The ²T terms of i²³ with Coulomb repulsion on a sphere: a test of Hund's first rule by pair counting

23 electrons occupy the 26 states of one l = 6 shell, without spin–orbit coupling. With n_λ the number of pairs of orbital angular momentum λ,
H = 100 n₀ + 28 n₁ + 29 n₂ + 6 n₃ + 8 n₄ − 6 n₅ − 2 n₆ − 12 n₇ − 6 n₈ − 14 n₉ − 4 n₁₀ − 11 n₁₁ + 22 n₁₂,
scaled and rounded from Coulomb repulsion on a sphere's surface, less its monopole part. Bound E, the lowest of the two ²T terms, and compare it with the term that Hund's rules pick.

Bounds are rounded outwards (lower ones down, upper ones up), and the distance to Hund's term up. Gaps and percentages come from the printed numbers.

Hund's term ⁴U occurs once and contains the determinant with m = 6, …, −6 up and m = 6, 5, 4, 3, 2, 1, 0, −1, −2, −3 down. That has n₀ = 10/13, n₁ = 90/13, n₂ = 50/13, n₃ = 210/13, n₄ = 90/13, n₅ = 330/13, n₆ = 10, n₇ = 450/13, n₈ = 170/13, n₉ ≈ 44.56, n₁₀ = 210/13, n₁₁ ≈ 55.36 and n₁₂ = 250/13, so, from the unrounded numbers, E(⁴U) ≈ −1005.912.

Minimizing ⟨H⟩ over mean n_λ ≥ 0, under conditions that every state obeys, bounds E from below. Of the 253 pairs, spin 1/2 makes Y = n₁ + n₃ + n₅ + n₇ + n₉ + n₁₁ = S(S + 1)/2 + 3·23·21/8 = 363/2 triplets. L = 14 fixes X = 2 n₁ + 6 n₂ + 12 n₃ + 20 n₄ + 30 n₅ + 42 n₆ + 56 n₇ + 72 n₈ + 90 n₉ + 110 n₁₀ + 132 n₁₁ + 156 n₁₂ at 210 + 23·21·42 = 20496. So E ≥ −2911.95, at n₇ = 987/34, n₈ = 143/2 and n₉ ≈ 152.47. The squares of the charge and spin multipoles of rank k ≤ 12 can't be negative: G_k = 23 + 2 Σ R_k n_λ ≥ 0 and G′_k = 69 + 2 (Σ_(λ odd) − 3 Σ_(λ even)) R_k n_λ ≥ 0, with the 6j symbol R_k = 13(−1)^λ{6 6 λ; 6 6 k}. The three holes form pairs too. In a channel of w = 2λ + 1 (singlet) or 3(2λ + 1) (triplet) states, reordering the operators counts h_λ = n_λ + w(1 − 2·23/26) ≥ 0 of them, so n₀ ≥ 10/13, n₁ ≥ 90/13, n₂ ≥ 50/13, n₃ ≥ 210/13, n₄ ≥ 90/13, n₅ ≥ 330/13, n₆ ≥ 10, n₇ ≥ 450/13, n₈ ≥ 170/13, n₉ ≥ 570/13, n₁₀ ≥ 210/13, n₁₁ ≥ 690/13 and n₁₂ ≥ 250/13. With v particles unpaired (the seniority), the quasi-spin Casimir gives n₀ = (23 − v)(5 − v)/52. Only v = 3 occurs here, so n₀ = 10/13.

Each step imposes the violated condition that raises the bound most. Only the closest runners-up are named, and bounds come from the unrounded minima.
1. G₂ = 23 + (770 n₀ + 715 n₁ + 609 n₂ + 460 n₃ + 280 n₄ + 85 n₅ − 105 n₆ − 266 n₇ − 370 n₈ − 385 n₉ − 275 n₁₀ + 484 n₁₂)/385 is −218 there. Imposing G₂ ≥ 0 gives E ≥ −1919.23, at n₅ ≈ 48.14, n₆ = 143/2, n₇ ≈ 20.45 and n₁₁ ≈ 112.90. In its place, n₁₂ ≥ 250/13 would give −2278.46, G′₉ (which was −127) would give −2607.91 and n₁₁ ≥ 690/13 would give −2621.58.
2. G₄ = 23 + (47124 n₀ + 35904 n₁ + 17136 n₂ − 2907 n₃ − 17297 n₄ − 20880 n₅ − 12600 n₆ + 3066 n₇ + 16542 n₈ + 16632 n₉ − 1584 n₁₀ − 22869 n₁₁ + 9801 n₁₂)/23562 is −165 there. Imposing G₄ ≥ 0 gives E ≥ −1437.88, at n₃ ≈ 61.82, n₈ ≈ 70.51, n₉ ≈ 30.34, n₁₁ ≈ 89.33 and n₁₂ ≈ 0.989. In its place, n₁₂ ≥ 250/13 would give −1538.97, G′₁₁ (which was −58) would give −1663.76 and n₁ ≥ 90/13 would give −1753.61.
3. G₆ = 23 + (14212 n₀ + 7106 n₁ − 1938 n₂ − 6460 n₃ − 3800 n₄ + 2451 n₅ + 5253 n₆ + 1086 n₇ − 4710 n₈ − 2365 n₉ + 5797 n₁₀ − 2904 n₁₁ + 484 n₁₂)/7106 is −126 there. Imposing G₆ ≥ 0 gives E ≥ −1173.72, at n₁ ≈ 10.42, n₃ ≈ 49.28, n₆ ≈ 22.56, n₉ ≈ 60.12, n₁₀ ≈ 48.94 and n₁₁ ≈ 61.69. In its place, n₁₂ ≥ 250/13 would give −1249.91.
4. Imposing n₀ ≥ 10/13 gives E ≥ −1129.62, at n₀ = 10/13, n₁ ≈ 9.65, n₃ ≈ 48.95, n₆ ≈ 23.06, n₉ ≈ 60.61, n₁₀ ≈ 47.67 and n₁₁ ≈ 62.29. In its place, G₁₂ (which was −32) would give −1136.14.
5. G₁₂ ≈ 23 + 2 n₀ − 1.7143 n₁ + 1.2571 n₂ − 0.7857 n₃ + 0.416 n₄ − 0.1849 n₅ + 0.0681 n₆ − 0.0204 n₇ + 0.0049 n₈ − 0.0009 n₉ + 0.0001 n₁₀ − 1×10⁻⁵ n₁₁ + 4×10⁻⁷ n₁₂ is −28.9 there. Imposing G₁₂ ≥ 0 gives E ≥ −1097.75, at n₀ = 10/13, n₁ ≈ 10.53, n₂ ≈ 5.86, n₃ ≈ 22.39, n₆ ≈ 55.72, n₉ ≈ 76.42, n₁₁ ≈ 72.16 and n₁₂ ≈ 9.15. In its place, G′₆ (which was −184) would give −1100.41.
6. G₈ = 23 + (49742 n₀ + 7106 n₁ − 23902 n₂ − 9367 n₃ + 17461 n₄ + 8835 n₅ − 16485 n₆ − 3801 n₇ + 18657 n₈ − 15191 n₉ + 6193 n₁₀ − 1331 n₁₁ + 121 n₁₂)/24871 is −73.9 there. Imposing G₈ ≥ 0 gives E ≥ −1048.16, at n₀ = 10/13, n₃ ≈ 18.94, n₅ ≈ 57.43, n₆ ≈ 13.82, n₈ ≈ 16.41, n₉ ≈ 68.75, n₁₀ ≈ 11.40, n₁₁ ≈ 36.38 and n₁₂ ≈ 29.10. In its place, G′₆ (which was −121) would give −1057.71.
7. Imposing n₁₁ ≥ 690/13 gives E ≥ −1045.80, at n₀ = 10/13, n₁ ≈ 4.05, n₃ ≈ 17.21, n₅ ≈ 24.66, n₆ ≈ 21.14, n₇ ≈ 50.24, n₈ ≈ 21.49, n₉ ≈ 32.26, n₁₁ = 690/13 and n₁₂ ≈ 28.10. In its place, n₁ ≥ 90/13 would give −1046.26.
8. Imposing n₁₀ ≥ 210/13 gives E ≥ −1045.38, at n₀ = 10/13, n₁ ≈ 0.119, n₂ ≈ 1.12, n₃ ≈ 31.44, n₆ ≈ 11.43, n₇ ≈ 92.35, n₈ ≈ 15.30, n₉ ≈ 4.51, n₁₀ = 210/13, n₁₁ = 690/13 and n₁₂ ≈ 26.72. In its place, n₂ ≥ 50/13 would give −1045.40.
9. G′₆ = 69 − (42636 n₀ − 7106 n₁ − 5814 n₂ + 6460 n₃ − 11400 n₄ − 2451 n₅ + 15759 n₆ − 1086 n₇ − 14130 n₈ + 2365 n₉ + 17391 n₁₀ + 2904 n₁₁ + 1452 n₁₂)/7106 is −12.2 there. Imposing G′₆ ≥ 0 gives E ≥ −1044.58, at n₀ = 10/13, n₁ ≈ 11.46, n₃ ≈ 10.22, n₄ ≈ 18.85, n₅ ≈ 30.59, n₆ ≈ 14.48, n₈ ≈ 7.23, n₉ ≈ 73.69, n₁₀ = 210/13, n₁₁ ≈ 55.54 and n₁₂ ≈ 14.02. In its place, n₁ ≥ 90/13 would give −1045.18.
10. G′₃ = 69 + (924 n₀ − 264 n₁ + 552 n₂ − 83 n₃ − 57 n₄ + 100 n₅ − 420 n₆ + 126 n₇ − 174 n₈ − 44 n₉ + 396 n₁₀ − 121 n₁₁ − 363 n₁₂)/154 is −42.5 there. Imposing G′₃ ≥ 0 gives E ≥ −1043.36, at n₀ = 10/13, n₁ ≈ 8.32, n₂ ≈ 6.19, n₃ ≈ 19.00, n₅ ≈ 18.47, n₆ ≈ 14.48, n₇ ≈ 37.36, n₈ ≈ 19.89, n₉ ≈ 33.77, n₁₀ = 210/13, n₁₁ ≈ 64.58 and n₁₂ ≈ 14.02. In its place, n₁₂ ≥ 250/13 would give −1043.59.
11. G′₉ = 69 + (27132 n₀ + 646 n₁ − 13566 n₂ − 1292 n₃ + 9576 n₄ + 2375 n₅ − 4515 n₆ − 3514 n₇ − 8286 n₈ − 1253 n₉ − 1047 n₁₀ − 56 n₁₁ − 12 n₁₂)/4522 is −33.4 there. Imposing G′₉ ≥ 0 gives E ≥ −1042.82, at n₀ = 10/13, n₁ ≈ 5.47, n₂ ≈ 4.62, n₃ ≈ 18.16, n₅ ≈ 39.22, n₆ ≈ 11.39, n₇ ≈ 13.43, n₈ ≈ 19.07, n₉ ≈ 52.15, n₁₀ ≈ 17.40, n₁₁ = 690/13 and n₁₂ ≈ 18.24. In its place, n₄ ≥ 90/13 would give −1042.85.
12. G₁₁ = 23 − (208012 n₀ − 118864 n₁ + 81719 n₃ − 100947 n₄ + 76912 n₅ − 42504 n₆ + 17710 n₇ − 5566 n₈ + 1288 n₉ − 208 n₁₀ + 21 n₁₁ − n₁₂)/104006 is −12.8 there. Imposing G₁₁ ≥ 0 gives E ≥ −1042.63, at n₀ = 10/13, n₁ ≈ 4.67, n₂ ≈ 0.849, n₃ ≈ 21.75, n₄ ≈ 6.99, n₅ ≈ 17.24, n₆ ≈ 11.12, n₇ ≈ 50.58, n₈ ≈ 13.65, n₉ ≈ 34.19, n₁₀ ≈ 16.26, n₁₁ = 690/13 and n₁₂ ≈ 21.85. In its place, n₄ ≥ 90/13 would give −1042.64.
13. Imposing n₂ ≥ 50/13 gives E ≥ −1042.52, at n₀ = 10/13, n₁ ≈ 7.06, n₂ = 50/13, n₃ ≈ 18.26, n₄ ≈ 4.14, n₅ ≈ 26.78, n₆ ≈ 11.92, n₇ ≈ 27.19, n₈ ≈ 16.58, n₉ ≈ 45.06, n₁₀ ≈ 17.48, n₁₁ ≈ 57.15 and n₁₂ ≈ 16.75. In its place, n₁ ≥ 90/13 would give −1042.53.
14. Imposing n₁₂ ≥ 250/13 gives E ≥ −1036.78, at n₀ = 10/13, n₁ ≈ 5.32, n₂ = 50/13, n₃ ≈ 18.44, n₄ ≈ 5.71, n₅ ≈ 23.60, n₆ ≈ 11.81, n₇ ≈ 36.50, n₈ ≈ 13.98, n₉ ≈ 42.67, n₁₀ = 210/13, n₁₁ ≈ 54.96 and n₁₂ = 250/13. In its place, G₃ (which was −7.5) would give −1039.66.
15. Imposing n₁ ≥ 90/13 gives E ≥ −1023.29, at n₀ = 10/13, n₁ = 90/13, n₂ = 50/13, n₃ ≈ 14.00, n₄ ≈ 6.87, n₅ ≈ 27.58, n₆ ≈ 4.56, n₇ ≈ 42.17, n₈ ≈ 20.08, n₉ ≈ 34.25, n₁₀ = 210/13, n₁₁ ≈ 56.58 and n₁₂ = 250/13. In its place, n₄ ≥ 90/13 would give −1035.10.
16. Imposing n₃ ≥ 210/13 gives E ≥ −1015.56, at n₀ = 10/13, n₁ = 90/13, n₂ = 50/13, n₃ = 210/13, n₄ ≈ 3.87, n₅ ≈ 27.64, n₆ ≈ 12.72, n₇ ≈ 31.99, n₈ ≈ 14.60, n₉ ≈ 44.52, n₁₀ ≈ 16.47, n₁₁ ≈ 54.27 and n₁₂ = 250/13. In its place, G′₄ (which was −25) would give −1021.77.
17. Imposing n₄ ≥ 90/13 gives E ≥ −1011.53, at n₀ = 10/13, n₁ = 90/13, n₂ = 50/13, n₃ = 210/13, n₄ = 90/13, n₅ ≈ 19.99, n₆ ≈ 12.18, n₇ ≈ 42.62, n₈ ≈ 12.39, n₉ ≈ 40.18, n₁₀ = 210/13, n₁₁ ≈ 55.63 and n₁₂ = 250/13. In its place, n₇ ≥ 450/13 would give −1014.84.
18. Imposing n₅ ≥ 330/13 gives E ≥ −1003.47, at n₀ = 10/13, n₁ = 90/13, n₂ = 50/13, n₃ = 210/13, n₄ = 90/13, n₅ = 330/13, n₆ ≈ 9.42, n₇ ≈ 33.32, n₈ ≈ 15.16, n₉ ≈ 45.90, n₁₀ = 210/13, n₁₁ ≈ 53.82 and n₁₂ = 250/13. In its place, G₅ (which was −9.6) would give −1006.42.
19. Imposing n₆ ≥ 10 gives E ≥ −1003.13, at n₀ = 10/13, n₁ = 90/13, n₂ = 50/13, n₃ = 210/13, n₄ = 90/13, n₅ = 330/13, n₆ = 10, n₇ ≈ 32.58, n₈ = 379/26, n₉ ≈ 46.81, n₁₀ = 210/13, n₁₁ ≈ 53.65 and n₁₂ = 250/13. In its place, n₇ ≥ 450/13 would give −1003.24.
20. Imposing n₇ ≥ 450/13 gives E ≥ −995.88, at n₀ = 10/13, n₁ = 90/13, n₂ = 50/13, n₃ = 210/13, n₄ = 90/13, n₅ = 330/13, n₆ = 10, n₇ = 450/13, n₈ ≈ 12.13, n₉ ≈ 45.35, n₁₀ ≈ 18.60, n₁₁ = 690/13 and n₁₂ = 250/13. In its place, G₇ (which was −0.56) would give −1002.07.
21. Imposing n₈ ≥ 170/13 gives E ≥ −995.20, at n₀ = 10/13, n₁ = 90/13, n₂ = 50/13, n₃ = 210/13, n₄ = 90/13, n₅ = 330/13, n₆ = 10, n₇ = 450/13, n₈ = 170/13, n₉ ≈ 44.49, n₁₀ = 459/26, n₁₁ ≈ 53.93 and n₁₂ = 250/13.
Now all 37 hold. The linear program's multipliers give a certificate, in which no term after the first is negative in this sector. Using Σ n_λ = 253,
H = −90563/91 + (783/7) h₀ + (283/7) h₂ + (159/7) h₁₂ + (338/7) h₁ + (179/7) h₃ + (129/7) h₄ + (86/7) h₅ + (48/7) h₆ + (31/7) h₇ + (5/7) h₈ − (60/7) (Y − 363/2) + (1/14) (X − 20496) ≥ −90563/91.

The best ²T vector in 6 determinants, with n_λ ≈ 0.77, 6.92, 3.85, 16.15, 6.92, 25.38, 10.00, 34.62, 13.65, 43.97, 17.08, 54.45, 19.23, gives E ≤ −994.78. Its excess of 0.42 over −995.20 comes from the certificate's terms (multiplier times value in the unrounded state), led by (5/7)·0.570 for h₈ (97%). The other 3% is rounding and smaller terms. The linear program (10 ms) leaves a gap of 3.8% of 11.14, that vector's distance to ⁴U. For O cubic in the fermion operators, O†O + OO† ≥ 0 has no three-body part. These T1 and T2 conditions (0.3 s) don't change the figure.
So 10.71 ≤ E − E(⁴U) ≤ 11.14. The ²T terms obey Hund's first rule, as is proved from step 18 on.

Lower and upper bounds on the lowest term of each of these types, measured from ⁴U:
term | how many | linear program | + T1, T2 | at most
²M | 3 | 6.72 | 7.00 | 18.43
²N | 3 | 5.55 | 6.45 | 9.04
²O | 3 | 5.93 | 6.16 | 8.39
²Q | 2 | 7.19 | 7.19 | 12.83
²R | 2 | 8.71 | 8.71 | 10.23
²T | 2 | 10.71 | 10.71 | 11.14
²U | 1 | 14.33 | 15.28 | 38.05
²V | 1 | 32.42 | 32.42 | 32.44
²W | 1 | 51.64 | 51.64 | 51.66